Bounds on ground-state correlations in the ionic t–V model on the diamond chain at n = 1/2

Spinless fermions move on an infinite one-dimensional lattice with sites A, B and C in each cell. Each cell's bonds, with the far end's cell offset in brackets, are A–B, A–C, B–A(1), C–A(1). Coordination numbers are 4 for A, and 2 for B and C.

  H = Σ_bonds [−t T_ij + V q_i q_j] + Σ_sites ε q_i,

with T_ij = c†_i c_j + h.c. and q_i = n_i − ½. Here t = 1 and V = 3; ε = −1 on A; ε = 1 on B and C. There are n = 1/2 fermions per site, or 3/2 per cell, and e is the ground-state energy per site. What can be proved about ⟨q(A0)⟩ and ⟨T(A0,B0)⟩ and about other local means, in any ground state averaged over the translations and point symmetries of H? Sites are named by position, so B1 is site B of cell 1.

Bounds and proved ranges are rounded outwards (lower ends down, upper ends up), and a tiny safety margin can shift even round values. Percentages and ratios come from the printed numbers.

The state's expectation values (moments) have the given density, and obey four more kinds of constraint. Minimizing and maximizing a mean over all symmetric moments that do so is a semidefinite program, whose dual certifies the range.

Positivity: ⟨O†O⟩ ≥ 0 for every O on one bond, and for all linear combinations of the following. Operators are taken from windows: those of radius 0 to 8, counted in bonds, around the sites A0 B0 C0 A1 B1 C1 A2 B2 hold 8, 12, 15, 18, …, 30 and 33 sites. The largest supplies c_i. That of radius 6 supplies n_i; c†_i c_j; c_i c_j; q_i c_j. Here a pair i, j is a bond. Adjoints are included. These involve 521 moments and give e ≥ −1.2647.

Energy: a ground state lies below every trial state. Uncorrelated sites, filled at random so as to minimize just the on-site terms, have energy −5/6. A Hartree–Fock state in a quadrupled cell (densities that differ by up to 0.55 on equivalent sites) gives e ≤ −1.0887. Matrix-product states of bond dimension 16, 40 and 100 give e ≤ −1.0660, −1.0891 and −1.0909. Large domains of trial states with densities 1/3 and 2/3 give e ≤ −1.2157. So the moments' energy is held below −1.2157.

Stationarity: ⟨[H, O]⟩ = 0 for every number-conserving O. A search among O of low degree gave ten independent equations with no new moments, raising the bound to −1.2636. An example follows.
O = c†_i c_j − h.c., with i = B1, j = A1, gives after merging equivalent terms
  −2⟨q(A1)⟩ + 2⟨q(B1)⟩ + 2⟨T(A1,B1)⟩ + ⟨T(B1,C1)⟩ − ⟨T(A1,A2)⟩ + ⟨T(B0,B1)⟩ + ⟨T(C0,B1)⟩ − 3⟨q(B1) T(A1,C1)⟩ + 3⟨q(A1) T(B1,A2)⟩ − 3⟨q(B0) T(A1,B1)⟩ − 3⟨q(C0) T(A1,B1)⟩ = 0.
From the best trial state's unrounded means these terms are about −0.11304, −0.05652, 0.56798, −0.05652, −0.03104, −0.01552, −0.01552, −0.09915, −0.04074, −0.06996 and −0.06996, with sum 0.00001. Without stationarity, the moments found at the lowest and highest ⟨q(A0)⟩ make it 0.57 and −0.53.

Stability: the state is a ground state of H − μN for some chemical potential μ, so ⟨O†[H − μN, O]⟩ ≥ 0. This is imposed for linear combinations of one-site operators from the window of radius 6. Since μ is unknown, they have to conserve N. For Hermitian O it is the sum rule ⟨[O, [H, O]]⟩ ≥ 0:
  O = q(A0) gives 4⟨T(A0,B0)⟩ ≥ 0.

The table has the proved ranges as constraints are added, and then as some are weakened again.
constraints | ⟨q(A0)⟩ | ⟨T(A0,B0)⟩ | seconds
single bonds and energy | −0.362 to 0.474 | 0.161 to 1.000 | <0.1
positivity and energy | 0.004 to 0.318 | 0.200 to 0.385 | 5
+ stationarity | 0.034 to 0.282 | 0.214 to 0.368 | 5
+ stability | 0.034 to 0.282 | 0.214 to 0.368 | 5
all four, with the mean-field ceiling −1.0887 | −0.059 to 0.397 | 0.077 to 0.405 | 5
no energy ceiling | −0.485 to 0.493 | −0.001 to 0.438 | 4
no energy ceiling and no stability | −0.485 to 0.493 | −0.443 to 0.438 | 4
For ⟨q(A0)⟩, stationarity narrows the range by 21%. With no ceiling it is 3.9 times as wide. For ⟨T(A0,B0)⟩, stationarity narrows the range by 17%. With no ceiling it is 2.9 times as wide, and there stability cuts 50% of the range.

With all constraints, the proved ranges are these, beside uncertified values.
mean | bonds apart | proved range | best trial state | mean field
⟨q(A0)⟩ | 0 | 0.034 to 0.282 | 0.057 | 0.360
⟨q(B0)⟩ | 0 | −0.141 to −0.017 | −0.028 | −0.180
⟨T(A0,B0)⟩ | 1 | 0.214 to 0.368 | 0.284 | 0.315
⟨T(B0,C0)⟩ | 2 | −0.316 to 0.288 | −0.057 | −0.360
⟨T(B0,C1)⟩ | 2 | −0.317 to 0.288 | −0.016 | 0.054
⟨T(A0,A1)⟩ | 2 | −0.137 to 0.075 | 0.031 | −0.092
⟨q(A0) q(B0)⟩ | 1 | −0.220 to −0.142 | −0.200 | −0.107
⟨q(A0) q(A1)⟩ | 2 | 0.069 to 0.197 | 0.161 | 0.126
⟨q(B0) q(C1)⟩ | 2 | 0.081 to 0.224 | 0.201 | 0.031
⟨q(B0) q(C0)⟩ | 2 | 0.084 to 0.226 | 0.196 | 0.026

The ranges prove, for instance, ⟨q(A0)⟩ > ⟨q(B0)⟩. They exclude the mean-field value of ⟨q(A0)⟩, ⟨q(B0)⟩, ⟨T(B0,C0)⟩, ⟨q(A0) q(B0)⟩, ⟨q(B0) q(C1)⟩ and ⟨q(B0) q(C0)⟩. The energy itself is known to 13% of the 0.3824 gained over the uncorrelated sites: −1.2636 ≤ e ≤ −1.2157.